The spin of six strongly repelling electrons on a seven-site cluster with 13 bonds

The seven sites have one orbital each, and the 13 bonds are 1–2–3–4–5–6, 1–3, 1–5, 1–6, 1–7, 2–5, 2–6, 2–7 and 3–7. The Hamiltonian is H = −t Σ hᵢⱼ + U Σ nᵢ↑nᵢ↓, where hᵢⱼ = Σσ (c†ᵢσ cⱼσ + h.c.) hops along a bond. Here t = −1, so energies are in units of |t|.

This finite Hubbard model holds six electrons, and E(S) is its lowest energy with total spin S. Which spin does the ground state have at large U, and from which U on can that be proved?

Each U that suffices for the proof is rounded up, as are bounds marked ≤, and any U up to which a trial state wins is rounded down. Ratios and percentages come from the printed numbers.

The one-electron levels are −2.21188, −1.40287, −1 (twice), 0.65033, 1 and 3.96442. The fully polarized state fills the lowest six, for an energy of −3.9644 at any U. There is one hole, and the product of the matrix elements −t is positive around every loop, so Nagaoka's theorem puts that state among the lowest at U = ∞. Let T be the hopping, P project on states with no doubly occupied site, and Q = 1 − P. At U = ∞ only PTP is left.

S | multiplets in P | in Q | lowest of T | lowest of PTP
0 | 35 | 455 | −9.2295 | −3.4797
1 | 63 | 525 | −9.2295 | −3.6863
2 | 35 | 105 | −7.1763 | −3.8907
3 | 7 | 0 | −3.9644 | −3.9644

The septet wins at U = ∞, and since that state feels no repulsion, its energy E* ≈ −3.9644 is an upper bound at every U. For another spin, let γ be the height of PTP above E*, and κ the depth of T below E*, so that Q(H − E*)Q ≥ U − κ. With B = QTP, the Schur complement shows that this spin lies above E* once U > κ + ‖B(PTP − E*)⁻¹B†‖, and more crudely once U > κ + ‖B‖²/γ. For S = 2 the crude value is about 3.2119 + 17.38/0.0737. Keeping all of QHQ gives the exact U at which the spin passes E*. Each value is rounded up and verified (0.3 s in all), and covers every larger U.

S | κ | γ | ‖B‖² | U that suffices: crude | with the resolvent | with all of QHQ
0 | 5.2651 | 0.4847 | 25.52 | 58.0 | 27 | 20.4
1 | 5.2651 | 0.2781 | 23.25 | 88.9 | 37.4 | 31.2
2 | 3.2119 | 0.0737 | 17.38 | 240 | 62.4 | 58.4

So the ground state is a septet for every U ≥ 58.4. The crude test asks for 4.1 times that, and the resolvent for 1.07 times. Trial states show where full polarization fails. Moving the top electron to the lowest orbital with its spin reversed gains 3.2119, and costs U times the double occupancy Σ⟨nᵢ↑⟩⟨nᵢ↓⟩ = 2×0.77056×0.14634 + 2×0.61013×0.24005 + 0.96440×0.19627 + 2×0.63711×0.01547 ≈ 0.727. A Gutzwiller factor g on the doubly occupied amplitudes trades one for the other.

g | ⟨T⟩ − E* ≤ | double occupancy ≤ | beats E* for U <
1 | −3.2118 | 0.72746 | 4.41
0.7 | −3.0417 | 0.56670 | 5.36
0.5 | −2.5576 | 0.40022 | 6.39
0.3 | −1.4881 | 0.19369 | 7.68
0.2 | −0.6889 | 0.09647 | 7.14
0.1 | 0.2303 | 0.02600 | never

The best state with one reversed spin beats E* up to U = 58.3. The threshold for full polarization therefore lies between 58.3 and 58.4. The table's best Gutzwiller state gets to 13% of the latter. Uncertified values of E(S) − E*, for the spins that depend on U, are:

U | S = 0 | S = 1 | S = 2
2 | −3.414 | −3.353 | −1.963
5 | −1.807 | −1.689 | −0.929
10 | −0.654 | −0.681 | −0.406
20 | −0.009 | −0.169 | −0.152
50 | 0.286 | 0.109 | −0.013
100 | 0.385 | 0.195 | 0.031
200 | 0.435 | 0.237 | 0.053

Other electron numbers N < 7 go the same way.

N | E* | other S | κ | γ | ‖B‖² | U with the resolvent | with all of QHQ
2 | −3.7987 (S = 0) | 1 | −0.1840 | 0.1840 | 0.00 | 0 | 0
3 | −4.7558 (S = 1/2) | 3/2 | −0.1411 | 0.1411 | 0.00 | 0 | 0
4 | −5.6147 (S = 2) | 0 | 1.6148 | 0.3040 | 23.70 | 20 | 15.2
4 | the same | 1 | 1.2119 | 0.3092 | 18.79 | 12.6 | 8.46
5 | −5.3745 (S = 3/2) | 1/2 | 2.8550 | 0.2561 | 24.11 | 30.4 | 25.4
5 | the same | 5/2 | −0.4101 | 0.4101 | 0.00 | 0 | 0